Sums of squares for a spin-½ chain with XXZ, ZXX, XYY and YYX terms

Each site n ∈ ℤ has a spin ½, with Pauli matrices Xₙ, Yₙ, Zₙ, and

H = Σₙ [XₙXₙ₊₁Zₙ₊₂ + ZₙXₙ₊₁Xₙ₊₂ + 0.5 (XₙYₙ₊₁Yₙ₊₂ + YₙYₙ₊₁Xₙ₊₂)].

Bound the ground-state energy per site, e, by writing H as a constant plus squares.

Bounds are rounded outwards (lower ones down, upper ones up), but values after ≈ are rounded to the nearest. Gaps come from the printed numbers.

Term by term, e ≥ −3. Anticommuting terms do better, with a term shared among its translates where that helps: ((1/3)X₁X₂Z₃ + (1/3)X₂X₃Z₄ + (1/3)X₃X₄Z₅)² = 1/3, ((1/3)Z₁X₂X₃ + (1/3)Z₂X₃X₄ + (1/3)Z₃X₄X₅)² = 1/3, ((1/6)Y₁Y₂X₃ + (1/6)Y₂Y₃X₄ + (1/6)Y₃Y₄X₅)² = 1/12 and ((1/6)X₁Y₂Y₃ + (1/6)X₂Y₃Y₄ + (1/6)X₃Y₄Y₅)² = 1/12, so e ≥ −√(1/3) − √(1/3) − √(1/12) − √(1/12) ≥ −1.733.

A square A†A has a nonnegative mean, and a Pauli string's lies in [−1, 1]. Write ≃ for equality once summed over translates.
A = 3X₄ + 3iZ₁Y₂ + 5Z₂X₃ − 3Y₂Z₃Y₄ has A†A = 52 + 30Z₁X₂X₃ + 30X₂Y₃Y₄ + 30Z₂X₃X₄ ≃ 52 + 30X₁Y₂Y₃ + 60Z₁X₂X₃.
B = 3X₁ + 5X₂Z₃ + 3iY₃Z₄ − 3Y₁Z₂Y₃ has B†B = 52 + 30X₁X₂Z₃ + 30Y₁Y₂X₃ + 30X₂X₃Z₄ ≃ 52 + 60X₁X₂Z₃ + 30Y₁Y₂X₃.
The summand of H is then ≃ (1/60) A†A + (1/60) B†B − 26/15, so e ≥ −26/15 ≈ −1.7333. That does no better than the anticommuting sets.

Matrix-product states of bond dimension χ give e ≤ −1.275 (χ = 2), −1.346 (χ = 4), −1.353 (χ = 8) and −1.354 (χ = 16 to 32). From its unrounded means, the best has ⟨A†A⟩ = 11.4 and ⟨B†B⟩ = 11.4. With their weights these contribute 0.190 + 0.190 = 0.380, which up to rounding is its excess over −26/15. The best product state found has −0.770, which puts the correlation energy at about 0.584. Gaps to −1.354 below are fractions of that.

A semidefinite program finds the best squares built from all strings, of limited length, in a window of sites, with leftover terms of H bounded by their size:

most factors | most sites spanned | window | strings | e ≥ | gap | time
1 | 1 | 4 | 13 | −3 | 282% | 0.01 s
1 | 1 | 12 | 37 | −3 | 282% | 0.02 s
2 | 2 | 4 | 40 | −1.788 | 74% | 0.02 s
2 | 2 | 10 | 112 | −1.765 | 70% | 0.3 s
2 | 3 | 6 | 100 | −1.505 | 26% | 0.2 s
3 | 3 | 4 | 112 | −1.599 | 42% | 0.1 s
3 | 3 | 6 | 208 | −1.433 | 14% | 3 s
2 | 3 | 10 | 184 | −1.477 | 21% | 3 s

So −1.433 ≤ e ≤ −1.354. The lower bound comes from the row (3, 3, 6), by a separate certificate that is not printed. The row (2, 3, 6) falls from −1.505 to −1.579 when the squares may not use Xₙ anywhere, −1.537 without XₙZₙ₊₁, −1.537 without ZₙXₙ₊₁, −1.531 without XₙYₙ₊₁, −1.531 without YₙXₙ₊₁, −1.530 without YₙZₙ₊₁, −1.530 without ZₙYₙ₊₁ and −1.515 without XₙXₙ₊₁. Other strings, which it uses no more than these, were not tested.

uncertified mean | best row's optimum | trial state
XₙXₙ₊₁Zₙ₊₂ | −0.518 | −0.473
ZₙXₙ₊₁Xₙ₊₂ | −0.518 | −0.473
XₙYₙ₊₁Yₙ₊₂ | −0.397 | −0.407
YₙYₙ₊₁Xₙ₊₂ | −0.397 | −0.407